LiB⁷⁺ at a bond length of 0.25: finding a lower bound with a short, complete proof

An electron moves around two fixed nuclei on the z axis: A, of charge 5, at z = −0.125, and B, of charge 3, at z = 0.125. The boron nucleus is A, not B. The electron's distances are a from A and b from B. E is the ground-state energy. In atomic units, without the constant Coulomb energy between A and B,
  H = −∇²/2 + V, with V = −5/a − 3/b.
A large variational calculation gives a computed E, which guides the searches but is not used in the proofs. The task is to prove a lower bound without a basis set, and to find an upper bound.

The configurations are |a − b| ≤ 0.25 ≤ a + b. Let c = (a² + b² − 0.0625)/(2ab), the cosine of the angle between the directions to A and B. The lowest state is unique and has no nodes, so it is a function of a and b. With Δ = ∇²,
  |∇a|² = 1, |∇b|² = 1, ∇a·∇b = c, Δa = 2/a, Δb = 2/b.

The local energy of φ = exp(−S) is
  W = Hφ/φ = V + ΔS/2 − |∇S|²/2.
For any state ψ of this form, integration by parts gives ⟨ψ|H − W|ψ⟩ = ∫|∇ψ − ψ∇φ/φ|²/2 ≥ 0, so E ≥ inf W (Barta's inequality). Here S must be finite inside the region. It may have cusps, but no kink across a surface, which would add a delta function to W. To be checked by hand, the proof must be short, so allow at most 25 terms in the numerator of W minus a constant, as one fraction in a and b. Limits are for ε → 0⁺. Proved bounds are rounded outwards, the window comes from the printed bounds, and its percentage is rounded up.

A beam search adds simple terms to S one at a time, within that limit, with constants sized from the variational calculation. At each step it keeps up to three forms of S, judged by their gap to the computed E and the length of the numerator, and in all it tries about 25. The steps below retrace the winning form, and show in hindsight that all but the last fall short of the final bound. Each new term is compared with others that are picked afterwards, from those that do clearly worse, or from the best few of those that are too long for the search.

Start with S = αa + βb, for which
  W = (α − 5)/a + (β − 3)/b − α²/2 − β²/2 − αβc.
A search over simple configurations finds a few that bound inf W from above.
  At a = ε, b = 0.25 + ε (at A), εW tends to C₁ = α − 5, which must not be negative.
  At a = 0.25 + ε, b = ε (at B), εW tends to C₂ = β − 3, which must not be negative.
  At a = 0.2, b = 0.45 (on the axis, on the side of A), W is W₁ = −α²/2 − αβ − β²/2 + 5α + 20β/9 − 95/3.
So inf W ≤ W₁ + 2C₁ + 43C₂/9 = −α²/2 − αβ − β²/2 + 7α + 7β − 56 = −63/2 − (α + β − 7)²/2. Whatever the coefficients, that is at most −31.5.

Some candidates for a term γf, with all the coefficients optimized (computed):
  f | terms in the numerator | best γ | inf W
  ln(0.75 − a + b) | 15 | 2.4 | −24.7
  ln(0.05 + (a − b)²) | 28 | −0.16 | −25.9
  b/(0.3 + a) | 21 | −0.77 | −29.7
  a/(0.3 + b) | 21 | −0.83 | −29.5
The winning form has f = ln(0.75 − a + b), for which Δf = −2/(a(0.75 − a + b)) + 2/(b(0.75 − a + b)) + 2(c − 1)/(0.75 − a + b)², so that S = αa + βb + γ ln(0.75 − a + b).
The optimum has α ≈ 7.50, β ≈ −0.943 and γ ≈ 2.38. To leave room to round the coefficients, aim for E ≥ −24.8. No short proof of that is found, nor of E ≥ −25, so settle for E ≥ −25.5. The best bound proved along the way is E ≥ −25, with S = 31a/4 − b + 5 ln(0.75 − a + b)/2, but its proof is not short enough to check by hand.

Round the coefficients to fractions one at a time, optimizing the rest again. Repeat with larger denominators, and keep the shortest proof found. With S = 36a/5 − 3b/5 + 2 ln(0.75 − a + b),
  ∂S/∂a = 36/5 − 2/(0.75 − a + b) = 4(17 − 36a + 36b)/(5(3 − 4a + 4b))
  ∂S/∂b = 2/(0.75 − a + b) − 3/5 = (31 + 12a − 12b)/(5(3 − 4a + 4b))
  ΔS = 72/(5a) − 6/(5b) − 4/(a(0.75 − a + b)) + 4/(b(0.75 − a + b)) + 4(c − 1)/(0.75 − a + b)²
Multiply W + 25.5 by D = 200ab(3 − 4a + 4b)², which is positive, one part at a time:
  D(V + 25.5) = −5400a − 9000b + 14400a² + 55500ab − 24000b² − 9600a³ − 119200a²b + 144800ab² − 16000b³ + 81600a³b − 163200a²b² + 81600ab³
  DΔS/2 = −200 + 3720a + 8160b − 320a² − 31040ab + 31360b² − 1920a³ + 26880a²b − 48000ab² + 23040b³
  D|∇S|²/2 = 64ab(17 − 36a + 36b)² + (17 − 36a + 36b)(31 + 12a − 12b)(−1 + 16a² + 16b²) + 4ab(31 + 12a − 12b)²
    = −527 + 912a − 912b + 8864a² + 21476ab + 8864b² − 14592a³ − 60768a²b + 60768ab² + 14592b³ − 6912a⁴ + 97344a³b − 180864a²b² + 97344ab³ − 6912b⁴
  N = D(W + 25.5) = 327 − 2592a + 72b + 5216a² + 2984ab − 1504b² + 3072a³ − 31552a²b + 36032ab² − 7552b³ + 6912a⁴ − 15744a³b + 17664a²b² − 15744ab³ + 6912b⁴
Put a = 1/4 − v/4 + w and b = v/4 + w, with 0 ≤ v ≤ 1 and w ≥ 0. Then
  N = 80 − 606v − 376w + 2154v² − 752vw + 2976w² − 1714v³ − 376v²w + 5952vw² + 246v⁴ + 2976v²w²
Rounding each coefficient down gives N ≥ 2Q, where
  Q = 40 − 303v − 188w + 1075v² − 376vw + 1485w² − 860v³ − 188v²w + 2975vw² + 123v⁴ + 1485v²w²
    Its terms come closest to cancelling near v = 1, w = 0.066, so try simple squares, including some that are small there, and choose among them by linear programming:
    = 8(1 − v)(2 − 9v)² + 8(1 + 2v)(1 − 12w)² + 33v(3w − v)² + 123v²(1 − v)² + v + 4w + 16v² + 8vw + 333w² + v³ + 10v²w + 374vw² + 1485v²w²
In the final forms, every term is a product of squares and of factors that are nonnegative in the allowed ranges, so W ≥ −25.5 everywhere, and E ≥ −25.5.

For an upper bound, try ψ = P exp(−S), with S = α(a + b) and P a polynomial. With the parameters optimized (computed), a constant polynomial gives −23.13.
For one more term in it, 13 candidates are tried. The best, and a few of those that do clearly worse, would give:
  (a + b)²: −23.13
  b: −23.63
  (a − b)³: −23.38
  b²: −23.71
  a: −23.53
Keep b².

Take S = 9(a + b)/2 and P = 1 + 7b². By the variational principle E ≤ ⟨WP² + |∇P|²/2⟩/⟨P²⟩, where ⟨X⟩ is the mean of X with weight exp(−2S). Here
  W = V + ΔS/2 − |∇S|²/2 = −1/(2a) + 3/(2b) − 81(1 + c)/4
  P² = 1 + 14b² + 49b⁴
  |∇P|²/2 = 98b²
Put a = 0.125(λ + μ) and b = 0.125(λ − μ). The volume element is proportional to λ² − μ², with μ from −1 to 1 and λ from 1 to ∞. Every integrand is then a polynomial times exp(−kλ), and the integrals Aₙ of λⁿ exp(−kλ) obey Aₙ = A₀ + nAₙ₋₁/k. This gives ⟨1/a⟩ = 468/79, ⟨1/b⟩ = 468/79, ⟨b²/a⟩ = 667/1896, ⟨b⟩ = 433/1896, ⟨c⟩ = 25/79, ⟨b²⟩ ≈ 0.06401, ⟨b⁴/a⟩ ≈ 0.03418, ⟨b³⟩ ≈ 0.02106, ⟨b²c⟩ ≈ 0.03749, ⟨b⁴⟩ ≈ 0.007940 and ⟨b⁴c⟩ ≈ 0.006101.
With the exact means, ⟨P²⟩ ≈ 2.2852 and ⟨WP² + |∇P|²/2⟩ ≈ −54.124, which proves E ≤ −23.68.

Together, −25.5 ≤ E ≤ −23.68, a window of 1.82. The continuum starts at 0, so the state is bound, and the window is at most 7.7% of its binding energy.